Delsarte–Yudin bounds for 61 pure states on ℂP² with the flat-topped repulsion exp(−(r/0.6)⁸)

N = 61 pure states of a system with 3 levels act as classical particles. Unit vectors x and y have the distance r = √(1 − |⟨x,y⟩|²). The energy E sums exp(−(r/0.6)⁸) over all 1830 pairs, and E₀ is its minimum. Particles may coincide.

Bounds are rounded outwards (lower ones down, upper ones up). Gaps and the slack on the trial come from the printed bounds, and shares of the slack are rounded so that they add up.

Write exp(−(r/0.6)⁸) as f(t), with t = |⟨x,y⟩|². The zonal polynomials of ℂP² are P₁ = (3t − 1)/2, P₂ = (10t² − 8t + 1)/3, P₃ = (35t³ − 45t² + 15t − 1)/4, P₄ = (126t⁴ − 224t³ + 126t² − 24t + 1)/5, P₅ = (462t⁵ − 1050t⁴ + 840t³ − 280t² + 35t − 1)/6, … By the addition theorem, each structure factor S_k = 1 + (2/61) Σ_pairs P_k(t) is a sum of squares. For h = Σ c_k P_k,
E = 1860.5 c₀ − 30.5 h(1) + Σ_pairs (f − h) + 30.5 Σ_(k≥1) c_k S_k,
so E₀ ≥ 1860.5 c₀ − 30.5 h(1) if h ≤ f and c₁, c₂, … ≥ 0. Numerically f = 0.115 + 0.576 P₁ + 0.770 P₂ + 0.157 P₃ − 0.577 P₄ − 0.481 P₅ + 0.179 P₆ + … The negative P₄ term rules out h = f.

Linear programs find h, and interval arithmetic proves h ≤ f. The dual optimum (uncertified) gives a particle w partners at each contact point t, and its first negative S_k shows the least degree worth trying next. Up to degree 1 nothing beats h = 0 noticeably.
degree | t (w) with w ≥ 0.01 | f(t) | lower bound | next S_k ≤ −0.002 (k ≤ 20) | seconds
2 | 0 (19.2), 0.474 (40.8) | <10⁻¹², 0.01 | 13.1 | S₃ = −6.6 | 0.03
3 | 0.084 (25.6), 0.476 (32.9), 1 (1.5) | <10⁻¹², 0.011, 1 | 58.26 | S₆ = −0.78 | 0.03
6 | 0 (2.8), 0.098 (23.1), 0.476 (32.6), 1 (1.6) | <10⁻¹², <10⁻¹², 0.011, 1 | 58.93 | – | 0.03

The best of 300 descents puts the particles on 22 sites, to within r = 0.02: 1 site holding 4, 15 sites holding 3 and 6 sites holding 2. Between sites t runs from 8×10⁻⁵ to 0.535. Its S_k start 0.030, 0.11, 0.23, 6.0, 3.1, 1.7. Its verified energy gives 58.93 ≤ E₀ ≤ 68.22. Relative to the upper bound, the gap is 81% at degree 2, 15% at 3 and 14% at 6.

A short certificate is exactly
h = 0.0475 + 0.275 P₁ + 0.433 P₂ + 0.244 P₃,
with h ≤ f proved on 11 subintervals. It has h(1) = 0.9995 against f(1) = 1, so E₀ ≥ 57.8. Its slack on the trial is 10.4. From unrounded values, the S_k supply 32.7% of that, including S₁ (2.4%), S₂ (13.6%) and S₃ (16.7%). The table shares out the rest, assigning the trial's pairs to the nearest local minimum of f − h.
t | P₁, P₂, P₃ | f | h | pairs | share of slack
0.084 | −0.374, 0.133, −0.009 | <10⁻¹² | −0.0001 | 788 | 34.4%
0.476 | 0.214, −0.181, −0.07 | 0.0112 | 0.0109 | 985 | 32.6%
1 | 1, 1, 1 | 1.0000 | 0.9995 | 57 | 0.3%

The same h gives E₀ ≥ 0.02375N² − 0.49975N for every N.
N | lower | trial's sites × occupancy | upper
59 | 53.1 | 1×4 + 13×3 + 8×2 | 63.7
60 | 55.51 | 16×3 + 6×2 | 65.08
61 | 57.8 | 1×4 + 15×3 + 6×2 | 68.22
62 | 60.3 | 2×4 + 14×3 + 6×2 | 72.0
63 | 62.7 | 3×4 + 14×3 + 4×2 + 1×1 | 75.5

Must particles come close? If all pairs have r ≥ r₀, h ≤ f is only needed there, and degree 20 gives E ≥ 59.48 for r₀ = 0.05, E ≥ 61.16 for r₀ = 0.1 and E ≥ 68.81 for r₀ = 0.2. The last exceeds the upper bound, so every ground state has a pair with r < 0.2.